Cutting cytosine into fragments: lower bounds in the Hubbard model

The molecule is C₄H₅N₃O, with the SMILES NC1=NC(=O)NC=C1. Its eight heavy atoms, numbered in that order, have one π orbital each, and the eight bonds are 1–2–3–4–5, 6–7–8, 2–8 and 4–6. The Hamiltonian is H = −t Σ hᵢⱼ + Σ εᵢnᵢ + U Σ nᵢ↑nᵢ↓, where hᵢⱼ = Σσ (c†ᵢσ cⱼσ + h.c.) hops along a bond. Here t = 1 and U = 3, so energies are in units of t. The site energy εᵢ is −3 on nitrogens 1 and 6, −0.5 on nitrogen 3, −1 on oxygen 5, and 0 elsewhere.

We bound E₀, the lowest energy of this finite lattice model with 10 π electrons, using interacting pieces of at most six atoms.

Bounds are rounded outwards (lower ones down, upper ones up). Gaps and percentages come from the printed numbers.

From above, the best determinant found, which breaks spin symmetry with |n↑ − n↓| up to 0.62, gives −11.625 and a Lanczos vector of spin 0 over 3136 determinants gives E₀ ≤ −12.388, with a hopping energy of −7.95. For a lower bound, put xᵢ = nᵢ − 1 and qᵢ = xᵢ²/2. Since Σxᵢ = 2, the on-site terms equal 3Σqᵢ − 3x₁ − 0.5x₃ − x₅ − 3x₆ − 4.5, and any multiple μ(Σxᵢ − 2) can be subtracted. If H is cut into pieces, E₀ is at least the sum of their lowest eigenvalues, each taken over all electron numbers N and spins S (Anderson's bound).

Start with the stars (an atom and its neighbours). A piece that lies inside a larger one is dropped. Each term is shared equally among those of the six pieces that contain it. Here μ = 0, which leaves a constant of −4.5.

piece | how many | N, S | energy ≥
−h₁₂ − (1/2)(h₂₃ + h₂₈) + 3q₁ + q₂ + q₃ + q₈ − 3x₁ − (1/6)x₃ | 1 | 5, 1/2 | −2.852
−(1/2)(h₂₃ + h₃₄) + q₂ + q₃ + q₄ − (1/6)x₃ | 1 | 3, 1/2 | −0.915
−(1/2)(h₂₈ + h₇₈) + q₂ + q₇ + q₈ | 1 | 3, 1/2 | −0.911
−(1/2)(h₃₄ + h₄₆) − h₄₅ + q₃ + q₄ + q₆ + 3q₅ − (1/6)x₃ − (x₅ + x₆) | 1 | 5, 1/2 | −2.190
−(1/2)(h₄₆ + h₆₇) + q₄ + q₆ + q₇ − x₆ | 1 | 3, 1/2 | −1.092
−(1/2)(h₆₇ + h₇₈) + q₆ + q₇ + q₈ − x₆ | 1 | 4, 0 | −1.320

So E₀ ≥ −4.5 − 2.852 − 0.915 − 0.911 − 2.190 − 1.092 − 1.320 = −13.780. The pieces' ground states disagree: ⟨h₃₄⟩ is 0.70 in {3, 4, 5, 6} but 1.29 in {2, 3, 4} (the trial state has 0.83), and ⟨q₆⟩ is 0.236 in {4, 6, 7} but 0.442 in {3, 4, 5, 6} (the trial state has 0.390). Moving a little of a term to the piece where it contributes the higher energy raises the sum.

The next table tunes the shares, then adds a free-electron piece that spans the whole graph (its minimum is −Σ|one-electron levels|), and then lets overlapping pieces trade terms Sᵢ·Sⱼ, xᵢxⱼ and longer hops that cancel in the sum. Each entry has its own tuned μ. A linking piece is a bond that those rings miss, with its neighbours if that makes at most six.

pieces | how many | atoms in each | equal | tuned | free piece | trades | gap/hopping energy | seconds
bonds | 8 | 2 | −16.211 | −15.896 | −14.218 | −14.218 | 23% | 1.7
stars | 6 | 3–4 | −13.734 | −13.064 | −13.000 | −12.884 | 6.2% | 2.4
connected triples | 10 | 3 | −14.380 | −13.524 | −13.339 | −13.110 | 9.1% | 4.3
hexagons with linking pieces | 3 | 4–6 | −13.025 | −12.599 | −12.599 | −12.549 | 2.0% | 6.0
connected sets of four | 12 | 4 | −13.672 | −12.866 | −12.865 | −12.635 | 3.1% | 10
bonds with all their neighbours | 6 | 4–5 | −13.364 | −12.713 | −12.713 | −12.513 | 1.6% | 9.6

For the bonds with all their neighbours, the three steps remove 67%, 0% and 20% of the equal shares' gap. The bonds with all their neighbours end above the hexagons with linking pieces, although the latter have up to six atoms.

Here is a whole certificate on the hexagons with linking pieces, with the shares from the column “trades” rounded. Here μ = 0.32, which leaves a constant of −3.86. A piece's slack is its mean in the trial state less its bound.

piece | copies | N, S | energy ≥ | slack
−0.95h₁₂ − 0.03h₁₃ − 0.02h₁₈ − 0.36h₂₃ − 0.2h₂₈ + 0.09h₃₈ + 3q₁ + 1.82q₂ + 0.45q₃ + 0.1q₈ − 3.2x₁ + 0.04x₂ + 0.1x₃ + 0.07x₈ − 0.1x₂x₃ + 0.01x₂x₈ − 0.15x₃x₈ − 0.16S₂·S₃ + 0.08S₃·S₈ | 1 | 4, 0 | −2.342 | 0.042
−0.6h₂₃ − 0.03h₂₄ + 0.01(h₂₆ + h₃₇ + h₄₈) − 0.01(h₂₇ + h₄₇) − 0.78h₂₈ − 0.44h₃₄ − 0.06h₃₆ − 0.11h₃₈ − 0.65h₄₆ − h₆₇ − 0.99h₇₈ + 1.18q₂ + 2.19q₃ + 0.2q₄ + 2.49q₆ + 3q₇ + 2.9q₈ − 0.4(x₂ + x₈) − 0.95x₃ − 0.04x₄ − 3.13x₆ − 0.32x₇ + 0.1x₂x₃ − 0.01x₂x₈ − 0.11x₃x₄ + 0.05x₃x₆ + 0.15x₃x₈ − 0.32x₄x₆ + 0.16S₂·S₃ − 0.1S₃·S₄ − 0.08S₃·S₈ + 0.5S₄·S₆ | 1 | 8, 0 | −4.647 | 0.065
−0.54h₃₄ + 0.05h₃₆ − h₄₅ − 0.35h₄₆ + 0.36q₃ + 2.8q₄ + 3q₅ + 0.51q₆ − 0.29x₄ − 1.32x₅ − 0.19x₆ + 0.11x₃x₄ − 0.05x₃x₆ + 0.32x₄x₆ + 0.1S₃·S₄ − 0.5S₄·S₆ | 1 | 5, 1/2 | −1.446 | 0.044
−0.05h₁₂ + 0.03(h₁₃ + h₂₄) + 0.02(h₁₈ + h₃₈) − 0.04h₂₃ − 0.01(h₂₆ + h₃₇ + h₄₈ + h₇₈) + 0.01(h₂₇ + h₃₆ + h₄₇) − 0.02(h₂₈ + h₃₄) − 0.12x₁ + 0.04x₂ + 0.03x₃ + 0.01(x₄ + x₈) | 1 | free | −0.289 | 0.044

So E₀ ≥ −3.86 − 2.342 − 4.647 − 1.446 − 0.289 = −12.584. The slacks add up to 0.195, which is this certificate's gap up to rounding, and 33% of that lies in the piece on {2, 3, 4, 6, 7, 8}. The best entry in the table of all the cuts gives −12.513 ≤ E₀ ≤ −12.388.